LiHe₃⁸⁺ as a kite: a lower bound from the local energy, built term by term

An electron moves around these fixed nuclei, with positions (x, y, z) in bohr:
  1: charge 3 at (0.329, 0, 0)
  2: charge 2 at (−0.571, 0, 0)
  3: charge 2 at (−0.271, 0.3, 0)
  4: charge 2 at (−0.271, −0.3, 0)
E is the ground-state energy. In atomic units, without the constant repulsion between the nuclei, H = −∇²/2 + V, where V is the sum over the nuclei of −(charge)/(distance from the nucleus). Write Δ for ∇².
A variational calculation with many Gaussians gives E ≈ −15.07 (computed). The task is to prove a lower bound without a basis set.

Terms that are alike share a coefficient, and are written as sums:
  Σ is over all the nuclei
  Σ_A is over nucleus 1
  Σ_B is over nucleus 2
  Σ_C is over nuclei 3 and 4
  Σ_K is over the pairs (2, 3) and (2, 4), 0.42 apart
  Σ_L is over the pair (3, 4), 0.60 apart
  Σ_M is over the pairs (1, 3) and (1, 4), 0.67 apart
  Σ_N is over the pair (1, 2), 0.90 apart
  Σ_U is over the triple (1, 3, 4)
Inside a sum, a, b and d are the electron's distances from the first, second and third nucleus. So |∇a| = 1 and Δa = 2/a, and c = ∇a·∇b is the cosine of the angle between the directions to the two nuclei. Also r² = x² + y² + z².

The local energy of φ = exp(−S) is
  W = Hφ/φ = V + ΔS/2 − |∇S|²/2.
For any state ψ, integration by parts gives ⟨ψ|H − W|ψ⟩ = ∫|∇ψ − ψ∇φ/φ|²/2 ≥ 0, so E ≥ inf W (Barta's inequality). Here S must be finite inside the region. It may have cusps, but no kink across a surface, which would add a delta function to W. W is concave in the coefficients of S, so optimizing them is a convex problem with one constraint for each configuration, and only a few constraints are active. Adding a multiple of f to S changes W at the rate Δf/2 − ∇S·∇f. It can raise the best bound by at most its coefficient times the sum of these rates, weighted by the active constraints' Lagrange multipliers. Limits are for ε → 0⁺. Where W diverges, the constraint is that its leading coefficient is not negative, and the rates are those of that coefficient. The rates use the printed coefficients. Multipliers and optimized values are only computed. The multipliers add up to 1, apart from those where W diverges, and negligible ones are left out. “Proved” means that W ≥ the bound was verified for all configurations by interval arithmetic on boxes, with 1/r as a coordinate far away, and with each pole bounded through its coefficient. Proved bounds are rounded down, and the gaps and their percentages come from the bounds and E as printed.

Start with S = α Σ_A(a) + β Σ_B(a) + γ Σ_C(a), a product of orbitals on all the nuclei. W's poles at the nuclei must not be negative, so α ≥ 3, β ≥ 2 and γ ≥ 2. But far away all the ∇a are parallel, so |∇S|² tends to at least 81, and the best bound is only −81/2. S needs each cusp only near its own nucleus.

Each new term comes from a scan of simple ones, with additive constants sized from the variational calculation. Every candidate in turn is added, with all the coefficients roughly optimized, and one is picked by how close its bound comes to the computed E, with a penalty for a long formula. The other candidates shown are sampled afterwards, favouring those that gain, but leaving out any that beat it or nearly tie. Pairs of the candidates shown are tried too, though some may be skipped. A pair is kept only if it looks clearly better than those tried that include the term picked and have no tiny coefficient. The search also tries dropping a term that it added earlier, or changing any additive constant in it. These tries are reported only when they are adopted.

Round 1. About 310 candidates are tried for a term δf, including these:
  f = Σ_K(ab/(0.1 + a + b)), Δf = Σ_K(2a/(b(0.1 + a + b)) + 2b/(a(0.1 + a + b)) + 2c/(0.1 + a + b) − 2a(2 + c)/(0.1 + a + b)² − 2b(2 + c)/(0.1 + a + b)² + 4ab(1 + c)/(0.1 + a + b)³).
  f = y²/√(0.05 + r²), Δf = −7y²/((0.05 + r²)√(0.05 + r²)) + 3r²y²/((0.05 + r²)²√(0.05 + r²)) + 2/√(0.05 + r²).
  f = Σ_K(ln(a + b)), Δf = Σ_K(2/(a(a + b)) + 2/(b(a + b)) − 2(1 + c)/(a + b)²).
  f = y²/√(0.2 + r²), Δf = −7y²/((0.2 + r²)√(0.2 + r²)) + 3r²y²/((0.2 + r²)²√(0.2 + r²)) + 2/√(0.2 + r²).
  f = ln(Σ(exp(−2.5a))), for which, with m for the sum, ∇m = Σ((−2.5 exp(−2.5a))∇a), Δm = Σ((6.25 − 5/a) exp(−2.5a)) and Δf = Δm/m − |∇m|²/m².
With all the coefficients optimized again:
  f | best δ | bound
  Σ_K(ab/(0.1 + a + b)) | 4.5 | −23.3
  y²/√(0.05 + r²) | no gain (meaning under about 1% of what is left to gain)
  Σ_K(ln(a + b)) | 0.10 | −34.3
  y²/√(0.2 + r²) | no gain
  ln(Σ(exp(−2.5a))) | −1.5 | −15.6
Keep ln(Σ(exp(−2.5a))), so that S = α Σ_A(a) + β Σ_B(a) + γ Σ_C(a) + δ ln(Σ(exp(−2.5a))).
With δ = −1.46, γ = 0.02, β = 0.45 and α = 0.65, E ≥ −15.63 is proved, which leaves a gap of 0.56 to the computed E.
At the optimum, the active constraints are:
  (1) (−0.283, 0.001, 0.256), 0.39 from nuclei 2 and 3: multiplier 0.62
  (2) (−0.44, 0.37, 0), 0.18 from nucleus 3: multiplier 0.24
  (3) (0.48, 0, 0), 0.15 from nucleus 1: multiplier 0.14

Round 2. About 250 candidates are tried for a term ηf, including these:
  f = Σ_K(b/(0.5 + a)), Δf = Σ_K(2/(b(0.5 + a)) − 2b/(a(0.5 + a)²) − 2c/(0.5 + a)² + 2b/(0.5 + a)³).
  f = Σ_C(ln(0.5 + a²)), Δf = Σ_C(6/(0.5 + a²) − 4a²/(0.5 + a²)²).
  f = Σ_K(b/(0.1 + a)), Δf = Σ_K(2/(b(0.1 + a)) − 2b/(a(0.1 + a)²) − 2c/(0.1 + a)² + 2b/(0.1 + a)³).
  f = Σ_B(ln(0.5 + a²)), Δf = Σ_B(6/(0.5 + a²) − 4a²/(0.5 + a²)²).
With all the coefficients optimized again:
  f | rates at (1), (2), (3) | weighted sum | best η | bound
  Σ_K(b/(0.5 + a)) | 0.94, −0.014, −1.9 | 0.31 | 0.14 | −15.60
  Σ_C(ln(0.5 + a²)) | 3.3, 0.39, −9.1 | 0.87 | 0.22 | −15.51
  Σ_K(b/(0.1 + a)) | 3.9, 2.8, −1.2 | 2.9 | 0.0058 | −15.60
  Σ_B(ln(0.5 + a²)) | 1.7, 1.3, −5.2 | 0.64 | 0.40 | −15.42
Keep Σ_B(ln(0.5 + a²)), so that S = α Σ_A(a) + β Σ_B(a) + γ Σ_C(a) + δ ln(Σ(exp(−2.5a))) + η Σ_B(ln(0.5 + a²)).
With η = 0.4, δ = −1.49, γ = −0.03, β = −0.06 and α = 0.7, E ≥ −15.43 is proved, which leaves a gap of 0.36.
At the optimum, the active constraints are:
  (1) (0.44, 0, 0.22), 0.25 from nucleus 1: multiplier 0.37
  (2) (−0.31, 0, 0), 0.26 from nucleus 2: multiplier 0.31
  (3) (−0.41, 0.41, 0), 0.18 from nucleus 3: multiplier 0.18
  (4) (−0.14, 0, 0.4), 0.52 from nuclei 3 and 4: multiplier 0.14

Round 3. About 240 candidates are tried for a term ζf, including these:
  f = Σ_U(ln(a + b + d)).
  f = Σ_N(a/(a + b)), Δf = Σ_N(2/(a(a + b)) − 2(2 + c)/(a + b)² − 2a/(b(a + b)²) + 4a(1 + c)/(a + b)³).
  f = z²/(0.5 + r²), Δf = 2/(0.5 + r²) − 14z²/(0.5 + r²)² + 8r²z²/(0.5 + r²)³.
  f = Σ_M(ab/(1 + a + b)), Δf = Σ_M(2a/(b(1 + a + b)) + 2b/(a(1 + a + b)) + 2c/(1 + a + b) − 2a(2 + c)/(1 + a + b)² − 2b(2 + c)/(1 + a + b)² + 4ab(1 + c)/(1 + a + b)³).
  f = z²/(0.05 + r²), Δf = 2/(0.05 + r²) − 14z²/(0.05 + r²)² + 8r²z²/(0.05 + r²)³.
  f = Σ_A(ln(1 + a)), Δf = Σ_A(2/(a(1 + a)) − 1/(1 + a)²).
  f = Σ_M(1/(a + b)), Δf = Σ_M(−2/(a(a + b)²) − 2/(b(a + b)²) + 4(1 + c)/(a + b)³).
With all the coefficients optimized again:
  f | rates at (1), (2), (3), (4) | weighted sum | best ζ | bound
  Σ_U(ln(a + b + d)) | −3.6, 6.1, −2.8, −2.1 | −0.24 | no gain
  Σ_N(a/(a + b)) | −0.27, −2.5, −0.25, 0.26 | −0.88 | −0.18 | −15.37
  z²/(0.5 + r²) | −0.644, 1.68, 1.20, −3.72 | −0.022 | no gain
  Σ_M(ab/(1 + a + b)) | −0.45, 1.9, −0.30, −0.67 | 0.27 | 0.37 | −15.37
  z²/(0.05 + r²) | −1.1, 6.8, 2.6, −11 | 0.63 | no gain
  Σ_A(ln(1 + a)) | −0.40, 0.80, −1.3, −0.40 | −0.19 | −0.51 | −15.36
  Σ_M(1/(a + b)) | 10, −5.7, 6.7, 5.4 | 3.9 | 0.041 | −15.31
Keep Σ_M(1/(a + b)), so that S = α Σ_A(a) + β Σ_B(a) + γ Σ_C(a) + δ ln(Σ(exp(−2.5a))) + η Σ_B(ln(0.5 + a²)) + ζ Σ_M(1/(a + b)).
With ζ = 0.04, η = 0.31, δ = −1.48, γ = 0.09, β = −0.04 and α = 0.68, E ≥ −15.32 is proved, which leaves a gap of 0.25.

Round 4. About 230 candidates are tried for a term κf, including these:
  f = y²/(0.05 + r²), Δf = 2/(0.05 + r²) − 14y²/(0.05 + r²)² + 8r²y²/(0.05 + r²)³.
  f = Σ_L(ab/(a + b)), Δf = Σ_L(2a/(b(a + b)) + 2b/(a(a + b)) + 2c/(a + b) − 2a(2 + c)/(a + b)² − 2b(2 + c)/(a + b)² + 4ab(1 + c)/(a + b)³).
  f = x/√(0.2 + r²), Δf = 3r²x/((0.2 + r²)²√(0.2 + r²)) − 5x/((0.2 + r²)√(0.2 + r²)).
  f = Σ_K((a − b)²/(a + b)²), Δf = Σ_K(4(a − b)/(a(a + b)²) − 4(a − b)/(b(a + b)²) + 4(1 − c)/(a + b)² − 4(a − b)²/(a(a + b)³) − 4(a − b)²/(b(a + b)³) + 12(1 + c)(a − b)²/(a + b)⁴).
With all the coefficients optimized again:
  f | best κ | bound
  y²/(0.05 + r²) | 0.0096 | −15.284
  Σ_L(ab/(a + b)) | −0.15 | −15.240
  x/√(0.2 + r²) | 0.083 | −15.256
  Σ_K((a − b)²/(a + b)²) | no gain
Keep Σ_L(ab/(a + b)), so that S = α Σ_A(a) + β Σ_B(a) + γ Σ_C(a) + δ ln(Σ(exp(−2.5a))) + η Σ_B(ln(0.5 + a²)) + ζ Σ_M(1/(a + b)) + κ Σ_L(ab/(a + b)).
With κ = −0.15, ζ = 0.038, η = 0.33, δ = −1.492, γ = 0.112, β = −0.074 and α = 0.65, E ≥ −15.247 is proved, which leaves a gap of 0.18.
At the optimum, the active constraints with the largest multipliers, apart from those where W diverges, are:
  (1) (−0.17, 0, 0.44), 0.54 from nuclei 3 and 4: multiplier 0.42
  (2) (−0.45, 0.39, 0), 0.20 from nucleus 3: multiplier 0.32
  (3) (−0.07, 0, 0), 0.36 from nuclei 3 and 4: multiplier 0.23
  (4) (0.49, 0, 0), 0.16 from nucleus 1: multiplier 0.03

Round 5. About 230 candidates are tried for a term νf, including these:
  f = Σ_A(ln(0.1 + a)), Δf = Σ_A(2/(a(0.1 + a)) − 1/(0.1 + a)²).
  f = Σ_A(ln(0.5 + a)), Δf = Σ_A(2/(a(0.5 + a)) − 1/(0.5 + a)²).
  f = Σ_B(a²/(1 + a)), Δf = Σ_B(6/(1 + a) − 6a/(1 + a)² + 2a²/(1 + a)³).
  f = ln(Σ_A(exp(−2.5a)) + Σ_B(exp(−2.5a)) + 0.2 Σ_C(exp(−2.5a))).
  f = Σ_M((a − b)⁴), Δf = Σ_M(8(a − b)³/a − 8(a − b)³/b + 24(1 − c)(a − b)²).
With all the coefficients optimized again:
  f | best ν | bound
  Σ_A(ln(0.1 + a)) | no gain
  Σ_A(ln(0.5 + a)) | no gain
  Σ_B(a²/(1 + a)) | 0.13 | −15.235
  ln(Σ_A(exp(−2.5a)) + Σ_B(exp(−2.5a)) + 0.2 Σ_C(exp(−2.5a))) | 0.060 | −15.230
  Σ_M((a − b)⁴) | −0.022 | −15.213
Keep Σ_M((a − b)⁴), so that S = α Σ_A(a) + β Σ_B(a) + γ Σ_C(a) + δ ln(Σ(exp(−2.5a))) + η Σ_B(ln(0.5 + a²)) + ζ Σ_M(1/(a + b)) + κ Σ_L(ab/(a + b)) + ν Σ_M((a − b)⁴).
With ν = −0.02, κ = −0.14, ζ = 0.04, η = 0.327, δ = −1.472, γ = 0.11, β = −0.046 and α = 0.68, E ≥ −15.217 is proved, which leaves a gap of 0.15.

So far, S = 0.68 Σ_A(a) − 0.046 Σ_B(a) + 0.11 Σ_C(a) − 1.472 ln(Σ(exp(−2.5a))) + 0.327 Σ_B(ln(0.5 + a²)) + 0.04 Σ_M(1/(a + b)) − 0.14 Σ_L(ab/(a + b)) − 0.02 Σ_M((a − b)⁴)
gives E ≥ −15.217. The gap is 0.98% of the binding energy, −E.

The search went further. Those steps are left out, as each gained little or was not proved, but they did lead to a better bound. The best one proved is E ≥ −15.199, which leaves a gap of 0.13, and comes from
  S = 0.66 Σ_A(a) − 0.054 Σ_B(a) + 0.13 Σ_C(a) − 1.478 ln(Σ(exp(−2.5a))) + 0.31 Σ_B(ln(0.5 + a²)) + 0.038 Σ_M(1/(a + b)) − 0.18 Σ_L(ab/(a + b)) − 0.03 Σ_M((a − b)⁴) + 0.005y²/(0.2 + r²)².